Spin-3/2 Ising model on the ruby lattice, with J₁, J₂, h and D

The infinite ruby lattice has sites (−1,−1), (2,−1), (1,1), (3,1), (−1,2), (1,3), repeated with periods (5,0) and (0,5), with metric R² = x² + xy + y². Each site has a doubled spin S = ±1 or ±3, and H = Σ J SᵢSⱼ + Σ D Sᵢ² − Σ h Sᵢ, counting each pair once, with couplings labelled by symmetry class.

class | R² | example | pairs per site
1 | 3 | (2,−1) to (1,1) | 1
2 | 4 | (1,1) to (3,1) | 1

Bound the ground-state energy per site, E₀, for (J₁, J₂, h, D) = (−3, 1, 1, 1), (3, 2, 3, 1), (3, −2, 3, 2) and (10, 4, 70, 3).

With spatial averages M = ⟨S⟩, Q = ⟨S²⟩ and C = ⟨SᵢSⱼ⟩, the energy per site is E = J₁C₁ + J₂C₂ − hM + DQ. An inequality that holds in every state of a small cluster can be averaged over all the cluster's symmetry images. That makes it a linear constraint on these moments in any configuration, periodic or not. Below, a, b, c, … are the values on a cluster's sites, in order, and brackets give the classes of their pairs. Each step adds a constraint that the last optimum violates, and minimizes E again. The steps were picked from a wider search, with the final certificate known.

For (−3, 1, 1, 1), E = −M + Q − 3C₁ + C₂. Term by term, E ≥ −38 at the moments (M, Q, C₁, C₂) = (3, 1, 9, −9).
On the site a (1,1), ⟨(a−2)²⟩ = 4 − 4M + Q ≥ 1, as the sum is odd, so L₁ = 3 − 4M + Q ≥ 0. It was −8 at the last optimum; now linear programming gives E ≥ −36 at (1, 1, 9, −9).
On (2,−1), (1,1) [in class 1], (b−a+1)² ≥ 1 gives L₂ = Q − C₁ ≥ 0. It was −8; now E ≥ −30 at (3, 9, 9, −9).
On (1,1), (3,1) [in class 2], (a+b−1)² ≥ 1 gives L₃ = −2M + Q + C₂ ≥ 0. It was −6; now E ≥ −27 at (0, 9, 9, −9).
On the equilateral triangle a (1,1), b (3,1), c (1,3) [all pairs in class 2], (a+b+c)² ≥ 1 gives L₄ = −1 + 3Q + 6C₂ ≥ 0. It was −28; now E ≥ −74/3 at (7/3, 9, 9, −13/3).
On the sites of L₃, −3a − 3b + ab ≥ −9 in all 4² states, so L₅ = 9 − 6M + C₂ ≥ 0. It was −28/3; now E ≥ −208/9 at (7/9, 9, 9, −13/3).
On the sites of L₄, (a+b+c−2)² ≥ 1 gives L₆ = 1 − 4M + Q + 2C₂ ≥ 0. It was −16/9; now E ≥ −68/3 at (1/3, 9, 9, −13/3).
On the sites of L₄, ab + ac + bc ≥ −9 in all 4³ states, so L₇ = 3 + C₂ ≥ 0. It was −4/3; now E ≥ −22 at (1, 9, 9, −3).
The certificate is E + 22 = L₂ + (1/6)L₅ + (5/6)L₇ + 2(9 − C₁), in which no term is negative. From above, a search of periodic cells suggests S = −3 where x − y ≡ 0 mod 3; otherwise S = +3 (18-site cell). Per cell SᵢSⱼ sums to 162 over 18 and −54 over 18 pairs, which matches the optimum, so E₀ = −22.
Relative to the ordering energy (a uniformly random configuration’s energy minus this one’s), 5 + 22 = 27, the gap went 59%, 52%, 30%, 19%, 9.9%, 4.1%, 2.5%, 0, and dropping one constraint reopens it to 17% (L₂) or 2.5% (L₇). Dropping just L₅ costs nothing. For general couplings the multipliers are D on L₂, h/6 on L₅, (6J₂ − h)/6 on L₇ and −J₁ − D on (9 − C₁). Varying h alone, the proof holds for 0 ≤ h ≤ 6. Above 6 the structure is beaten by S = +3 everywhere, with moments (3, 9, 9, 9).

For (3, 2, 3, 1), E = −3M + Q + 3C₁ + 2C₂. With L₁ to L₇, E ≥ −83/3 at (1/3, 1, −9, −1/3).
On the sites of L₂, (a+b−1)² ≥ 1 gives L₈ = −2M + Q + C₁ ≥ 0. It was −26/3; now E ≥ −24 at (0, 9, −9, −3).
The certificate is E + 24 = 2L₇ + (3/2)L₈ + (1/2)(9 − Q) + (3/2)(9 + C₁). Take S = −3 where y ≡ 1, 4, 7, 8 mod 10; otherwise S = +3 (12-site cell). Per cell SᵢSⱼ sums to −108 over 12 and −36 over 12 pairs, which matches the optimum, so E₀ = −24.
Relative to the ordering energy, 5 + 24 = 29, the gap went 13%, 0, and dropping one constraint reopens it to 9.2% (L₇) or 13% (L₈). As M = −(1/2)L₈ − (1/2)(9 − Q) + (1/2)(9 + C₁), any configuration within ε of E₀ has −ε ≤ M ≤ (1/3)ε.

For (3, −2, 3, 2), E = −3M + 2Q + 3C₁ − 2C₂. With L₁ to L₈, E ≥ −30 at (−3, 3, −9, 9).
On the sites of L₃, (a−b+1)² ≥ 1 gives L₉ = Q − C₂ ≥ 0. It was −6; now E ≥ −27 at (0, 9, −9, 9).
The certificate is E + 27 = (3/2)L₈ + 2L₉ + (3/2)(9 − Q) + (3/2)(9 + C₁). Take S = −3 where x ≡ 2, 4 mod 5; otherwise S = +3 (6-site cell). Per cell SᵢSⱼ sums to −54 over 6 and 54 over 6 pairs, which matches the optimum, so E₀ = −27.
Relative to the ordering energy, 10 + 27 = 37, the gap went 8.1%, 0, and dropping one constraint reopens it to 24% (L₈) or 8.1% (L₉). For general couplings the multipliers are h/2 on L₈, −J₂ on L₉, (h − 2J₂ − 2D)/2 on (9 − Q) and (2J₁ − h)/2 on (9 + C₁). Varying h alone, the proof holds for 0 ≤ h ≤ 6.

For (10, 4, 70, 3), E = −70M + 3Q + 10C₁ + 4C₂. With L₁ to L₉, E ≥ −177 at (3, 9, −3, 9).
On the sites of L₂, −3a − 3b + ab ≥ −9 in all 4² states, so L₁₀ = 9 − 6M + C₁ ≥ 0. It was −12; now E ≥ −92 at (3/2, 3, 0, 1).
On a cluster of 9 sites, optimized weights (not listed), checked on all 4⁹ states, give L₁₁ = 149 − 162M + 18Q + 24C₁ + 15C₂ ≥ 0. It was −25; now E ≥ −805/9 at (13/9, 49/9, −1/3, −1/3).
On the sites of L₄, (a+b+c−4)² ≥ 1 gives L₁₂ = 5 − 8M + Q + 2C₂ ≥ 0. It was −16/9; now E ≥ −1849/21 at (1, 125/21, −3, −31/21).
The certificate is E + 1849/21 = (1/2)L₆ + (54/7)L₁₀ + (2/21)L₁₁ + (11/14)L₁₂. Take S = −3 at (−1,−3), (1,−2); S = −1 at (3,1), (2,4); S = +1 at (1,1), (−1,4); otherwise S = +3, with periods (5,0), (−5,10) (12-site cell). Per cell SᵢSⱼ sums to −36 over 12 and −20 over 12 pairs, and the moments are (1, 19/3, −3, −5/3), so −1849/21 ≤ E₀ ≤ −263/3. The gap, (2/21)·4 = 8/21, comes from L₁₁ = 4. The search did not close it.
Relative to the ordering energy, 15 + 263/3 = 308/3, the gap went 87%, 4.2%, 1.7%, 0.37%, and dropping one constraint widens it to 0.87% (L₆), 42% (L₁₀), 1.3% (L₁₁) or 1.7% (L₁₂). The simpler choice of S = −3 where x + y ≡ 2, 3 mod 5; otherwise S = +3 (6-site cell) has moments (1, 9, −3, −3), so the certificate's nonzero term is L₁₁ = 32, and it lies (2/21)·32 = 64/21 above the lower bound.

The searches whose results were kept took 0.3 s.